Six protons and seven neutrons in the 0g9/2 shell with an attraction in J = 4 pairs alone: bounds on the lowest I = 9/2, T = 1/2 level

Six protons and seven neutrons occupy one j = 9/2 orbit, a finite basis of 20 states. In MeV,
H = −n₄,
where n_J counts the pairs of angular momentum J = 0, …, 9 (isospin 1 for even J, 0 for odd). The lowest level thus has as many J = 4 pairs as its quantum numbers permit. Bound E, the lowest of the 65 levels with total spin I = 9/2 and isospin T = 1/2.

Bounds are rounded outwards (lower ones down, upper ones up), and the certificate's collected terms down. Gaps and percentages come from the printed numbers.

⟨H⟩ depends only on the mean n_J ≥ 0, so minimizing it under any conditions that every state obeys bounds E from below. There are 13·12/2 = 78 pairs, so E ≥ 78·(−1) = −78. Written as a sum over pairs, T² fixes Y = n₀ + n₂ + n₄ + n₆ + n₈ at T(T + 1)/2 + 3·13·11/8 = 54. Likewise I² fixes X = 2 n₁ + 6 n₂ + 12 n₃ + 20 n₄ + 30 n₅ + 42 n₆ + 56 n₇ + 72 n₈ + 90 n₉ at I(I + 1) + 13·11·j(j + 1) = 99/4 + 14157/4 = 3564. These sum rules give −47.77, at n₄ = 621/13, n₈ = 81/13 and n₉ = 24.

The square of the rank-k multipole operator (k = 2, …, 9) can't be negative. Recoupled into pairs, it is G_k = 13 + 2 Σ R_k(J) n_J ≥ 0, with R_k(J) = −10(−1)^J{9/2 9/2 J; 9/2 9/2 k} (a 6j symbol). The isovector one (k ≥ 1) is G′_k = 39 + 2 (Σ_(J even) − 3 Σ_(J odd)) R_k(J) n_J ≥ 0. The seven holes form pairs too. In a channel of w = 2J + 1 (singlet) or 3(2J + 1) (triplet) states, reordering the operators counts h_J = n_J + w(1 − 2·13/20) ≥ 0 of them, so n₀ ≥ 9/10, n₁ ≥ 9/10, n₂ ≥ 9/2, n₃ ≥ 21/10, n₄ ≥ 81/10, n₅ ≥ 33/10, n₆ ≥ 117/10, n₇ ≥ 9/2, n₈ ≥ 153/10 and n₉ ≥ 57/10. The SO(5) quasi-spin Casimir gives n₀ = [(13 − v)(13 − v)/4 + t(t + 1) − 3/4]/10 at seniority v and reduced isospin t. State counting allows (v, t) = (1, 1/2), (3, 3/2), (3, 1/2), (5, 3/2), (5, 1/2) and (7, 1/2), with n₀ = 18/5, 14/5, 5/2, 19/10, 8/5 and 9/10, so n₀ ≤ 18/5.

Of these 28 inequalities the minimum violates 15. Each step imposes the violated one that raises the bound most. Only the closest runners-up are named, and bounds come from the unrounded minima.
1. G′₁ = 39 − (198 n₀ − 570 n₁ + 174 n₂ − 450 n₃ + 118 n₄ − 234 n₅ + 30 n₆ + 78 n₇ − 90 n₈ + 486 n₉)/99 is −130 there. Imposing G′₁ ≥ 0 gives E ≥ −32.29, at n₄ ≈ 32.29, n₇ ≈ 23.67, n₈ ≈ 21.71 and n₉ ≈ 0.325. In its place, G₈ (which was −28) would give −35.46, G₇ (which was −12) would give −38.47 and G₄ (which was −25) would give −38.48.
2. Imposing n₆ ≥ 117/10 gives E ≥ −25.54, at n₄ ≈ 25.54, n₆ = 117/10, n₇ ≈ 23.67, n₈ ≈ 16.76 and n₉ ≈ 0.325. In its place, G₄ (which was −20) would give −25.98, n₂ ≥ 9/2 would give −26.58 and G₈ (which was −14) would give −30.12.
3. Imposing n₂ ≥ 9/2 gives E ≥ −19.83, at n₂ = 9/2, n₄ ≈ 19.83, n₆ = 117/10, n₇ ≈ 23.67, n₈ ≈ 17.97 and n₉ ≈ 0.325. In its place, n₀ ≥ 9/10 would give −24.30.
4. Imposing n₀ ≥ 9/10 gives E ≥ −18.59, at n₀ = 9/10, n₂ = 9/2, n₄ ≈ 18.58, n₆ = 117/10, n₇ ≈ 23.67, n₈ ≈ 18.32 and n₉ ≈ 0.325. In its place, n₁ ≥ 9/10 would give no gain.
5. Imposing n₁ ≥ 9/10 gains nothing, but moves the minimum to n₀ = 9/10, n₁ = 9/10, n₂ = 9/2, n₄ ≈ 18.58, n₆ = 117/10, n₇ ≈ 21.35, n₈ ≈ 18.32 and n₉ ≈ 1.75.
6. Imposing n₃ ≥ 21/10 gains nothing, but moves the minimum to n₀ = 9/10, n₁ = 9/10, n₂ = 9/2, n₃ = 21/10, n₄ ≈ 18.58, n₆ = 117/10, n₇ ≈ 16.53, n₈ ≈ 18.32 and n₉ ≈ 4.47.
7. Imposing n₅ ≥ 33/10 gains nothing, but moves the minimum to n₀ = 9/10, n₁ = 9/10, n₂ = 9/2, n₃ = 21/10, n₄ ≈ 18.58, n₅ = 33/10, n₆ = 117/10, n₇ ≈ 10.70, n₈ ≈ 18.32 and n₉ ≈ 7.00.
8. G₄ = 13 + (2574 n₀ + 1534 n₁ + 39 n₂ − 1041 n₃ − 1051 n₄ − 51 n₅ + 984 n₆ + 664 n₇ − 1116 n₈ + 324 n₉)/1287 is −0.65 there. Imposing G₄ ≥ 0 gains nothing, but moves the minimum to n₀ = 9/10, n₁ ≈ 4.84, n₂ = 9/2, n₃ ≈ 2.32, n₄ ≈ 18.58, n₅ = 33/10, n₆ = 117/10, n₈ ≈ 18.32 and n₉ ≈ 13.54.
9. G₈ = 13 + (4862 n₀ − 2210 n₁ − 884 n₂ + 2380 n₃ − 2108 n₄ + 1156 n₅ − 425 n₆ + 103 n₇ − 15 n₈ + n₉)/2431 is −5.7 there. Imposing G₈ ≥ 0 gives E ≥ −17.94, at n₀ ≈ 1.368, n₁ = 9/10, n₂ = 9/2, n₃ ≈ 2.495, n₄ ≈ 17.934, n₅ = 33/10, n₆ = 117/10, n₇ ≈ 9.798, n₈ ≈ 18.498 and n₉ ≈ 7.507. In its place, G′₄ (which was −2.7) would give −18.34.
Now all 28 hold, and n₀ ≥ 9/10 and n₃ ≥ 21/10 are no longer tight. For a certificate, subtract the conditions with rounded multipliers, collect terms, and give all 78 pairs the lowest coefficient:
H ≥ H − 0.07983 G′₁ − 0.2288 h₆ − 0.9211 h₂ − 0.2611 h₁ − 0.1567 G₄ − 0.2959 G₈ + 0.08456 (Y − 54) − 0.01126 (X − 3564)
≥ 33.6241 − 0.6610 n₀ − 0.6611 n₁ − 0.6610 n₂ − 0.6610 n₃ − 0.6610 n₄ − 0.6610 n₅ − 0.6611 n₆ − 0.6611 n₇ − 0.6611 n₈ − 0.6611 n₉
≥ 33.6241 − 78·0.6611 ≥ −17.95. The unrounded certificate, which isn't printed, proves the stronger −17.94.
Leaving out one group at a time, the linear program falls to −20.13 without the hole pairs, to −19.52 without the G′_k and to −18.59 without the even-rank G_k, and can spare seniority or the odd-rank G_k.

Trial states in this sector bound E from above. The one of seniority 1, with n_J ≈ 3.60, 1.31, 5.73, 3.05, 10.31, 4.80, 14.89, 6.55, 19.47, 8.29, gives E ≤ −10.30. One of greatest G₂, with n_J ≈ 1.98, 1.81, 8.01, 3.36, 11.43, 4.03, 12.75, 5.09, 19.83, 9.72, gives E ≤ −11.42. The best I = 9/2, T = 1/2 vector in 1,221 determinants (0.1 s), with n_J ≈ 1.63, 1.19, 4.74, 2.83, 15.02, 5.05, 13.94, 6.64, 18.66, 8.29, gives E ≤ −15.02. The best vector's excess of 2.93 MeV over −17.95 comes from the certificate's terms (multiplier times value in the unrounded state), led by 0.2959·3.34 for G₈ (34%), 0.07983·7.99 for G′₁ (22%), 0.2288·2.24 for h₆ (17%), 0.1567·3.05 for G₄ (16%) and 0.9211·0.241 for h₂ (8%).

For O of the form a†a†a† (T1) or a†a†a (T2), the three-body terms of O†O + OO† ≥ 0 cancel, which leaves 49 matrix conditions on the n_J, of size ≤ 10. Another minimum of the linear program violates 17, above all T2 at rank 9/2 and isospin 1/2. That one implies 18 n₀ + 59 n₁ − 19 n₂ + 154 n₃ − 29 n₄ + 41 n₅ + 2 n₆ − 15 n₇ + 18 n₈ − 40 n₉ ≥ 0, where step 9 has −99, and this cut alone gives −17.71. With all 49, a minimum (uncertified) has n_J ≈ 1.66, 1.17, 4.50, 2.77, 16.34, 4.86, 13.12, 6.27, 18.38, 8.93.
conditions | E ≥ | gap | time
sum rules | −47.77 | 776% | <1 ms
linear program | −17.94 | 69% | 3 ms
+ T1 | −17.94 | 69% | 20 ms
+ T2 | −16.34 | 31% | 50 ms
Gaps to the upper bound are shares of the 4.22 MeV of binding below −10.80, the mean energy of all T = 1/2 states. So −16.34 ≤ E ≤ −15.02 MeV, with the lower bound from the T2 row, whose own certificate isn't printed.

Nearby spins have these numbers of levels, two lower bounds and upper bound.
I | levels | linear program | + T1, T2 | E ≤
1/2 | 15 | −18.21 | −16.48 | −13.82
3/2 | 32 | −18.18 | −16.51 | −15.41
5/2 | 45 | −18.12 | −16.48 | −14.56
7/2 | 55 | −18.04 | −16.43 | −14.62
9/2 | 65 | −17.94 | −16.34 | −15.02
11/2 | 69 | −17.82 | −16.23 | −14.63
13/2 | 71 | −17.67 | −16.08 | −14.33
15/2 | 71 | −17.50 | −15.91 | −14.41
The lowest T = 1/2 level lies at or below −15.41. Run on all 23 possible spins, listed or not, the linear program leaves I ≤ 27/2 for it, the least bound among the rest being −15.35 at I = 29/2. Adding T1 and T2 leaves I ≤ 19/2, the least bound among the rest being −15.35 at I = 29/2, where only the linear program was run.